Relaxation rate of a birth–death process with cooperative self-activation

A count n = 0, 1, 2, … rises by one at rate b(n) = 12 + 0.5n²/(n² + 1) (inflow + cooperative self-activation) and falls by one at rate d(n) = 0.2n(n − 1) + 2 min(n, 6) (pairwise competition + service). Bound the generator's gap Δ, with no cut-off on n.

Bounds are rounded outwards (lower ones down, upper ones up), and the constant B in Hardy's inequality is rounded up. Percentages come from the printed bounds.

For any observable f, the differences f(n+1) − f(n) decay under a tridiagonal matrix whose row n is −d(n), a(n) = b(n) + d(n+1), −b(n+1). Constants drop out, so its lowest level is Δ. A positive trial vector with successive ratios v(n) gives Chen's Barta-type bound Δ ≥ inf κ(n), κ = a(n) − d(n)/v(n−1) − b(n+1)v(n).
With v = 1, κ = (4n⁵ + 8n⁴ + 12n³ + 8n² − 2n − 5)/[10(n² + 1)(n² + 2n + 2)] for n ≥ 6, and runs 1.75, 2.25, 2.75, 3.18, 3.59, 3.99, …. Its least value is at n = 0, so Δ ≥ 7/4.

From π(n+1)/π(n) = b(n)/d(n+1), the equilibrium π runs 0.0061, 0.037, 0.102, 0.175, 0.210, 0.187, 0.129, 0.079, 0.043, 0.020, 0.0084, 0.0031, …, with median 4. Hardy's inequality gives Δ ≥ 1/(4B), where B is the largest product of a tail's probability and the resistance Σ1/(πb) between it and the median. From the unrounded π, the largest on each side are 0.144 × 1.25 for n ≤ 2 and 0.284 × 0.812 for n ≥ 6. So Δ ≥ 1/(4 × 0.231) ≥ 1.08.

To force κ ≥ x, take p(n) = b(n+1)v(n) from the pivots p(n) = a(n) − x − b(n)d(n)/p(n−1). Long values of b, d and a are shown to five digits, but used unrounded:
n | b | d | a | p at x = 3.19, rounded down | at 3.2, up
0 | 12 | 0 | 14 | 10.81 | 10.8
1 | 12.25 | 2 | 16.65 | 11.193 | 11.182
2 | 12.4 | 4.4 | 19.6 | 11.535 | 11.521
3 | 12.45 | 7.2 | 22.85 | 11.888 | 11.87
4 | 212/17 | 10.4 | 450/17 | 12.37 | 12.345
5 | 649/52 | 14 | 1585/52 | 13.165 | 13.127
6 | 462/37 | 18 | 6084/185 | 12.624 | 12.565
7 | 12.49 | 20.4 | 35.69 | 12.316 | 12.212
8 | 812/65 | 23.2 | 2528/65 | 12.17 | 11.96
9 | 2049/164 | 26.4 | 6969/164 | 12.201 | 11.716
10 | 1262/101 | 30 | 4696/101 | 12.582 | 11.301
11 | 3049/244 | 34 | 50.896 | – | 10.101
12 | 1812/145 | 38.4 | 8076/145 | – | 4.9897
13 | 4249/340 | 43.2 | 4141/68 | – | −50.5
As p(10) ≥ b(11), continue with v = 1. Then κ(11 + j) − 3.19 ≥ (40j⁵ + 1961j⁴ + 37366j³ + 340915j² + 1447778j + 2139340)/[100(j² + 22j + 122)(j² + 24j + 145)] ≥ 0, so Δ ≥ 3.19. The pivot −50.5 shows that a finite block has a level at or below 3.2, so Δ ≤ 3.2.

The same two tests, with x optimized:
pivots kept | tail v | Δ ≥ | Δ ≤ | width over the best upper bound | seconds
2 | 1 | 2.17 | 10.3 | 254% | 0.2
5 | 11/10 | 2.67 | 5.33 | 83% | 0.2
7 | 21/20 | 3.112 | 4.07 | 30% | 0.2
10 | 1 | 3.184 | 3.32 | 4.3% | 0.2
12 | 1 | 3.1943 | 3.214 | 0.62% | 0.2
15 | 1 | 3.19603 | 3.19641 | 0.012% | 0.2
17 | 1 | 3.19606 | 3.19608 | <0.001% | 0.2

So 3.19606 ≤ Δ ≤ 3.19608, a width of under 0.001% of the upper bound. Hardy reaches 34% of that bound, and v = 1 reaches 55%. The test function n has ⟨b⟩/Var n ≈ 12.46/3.888, about 1.00 times that bound (uncertified).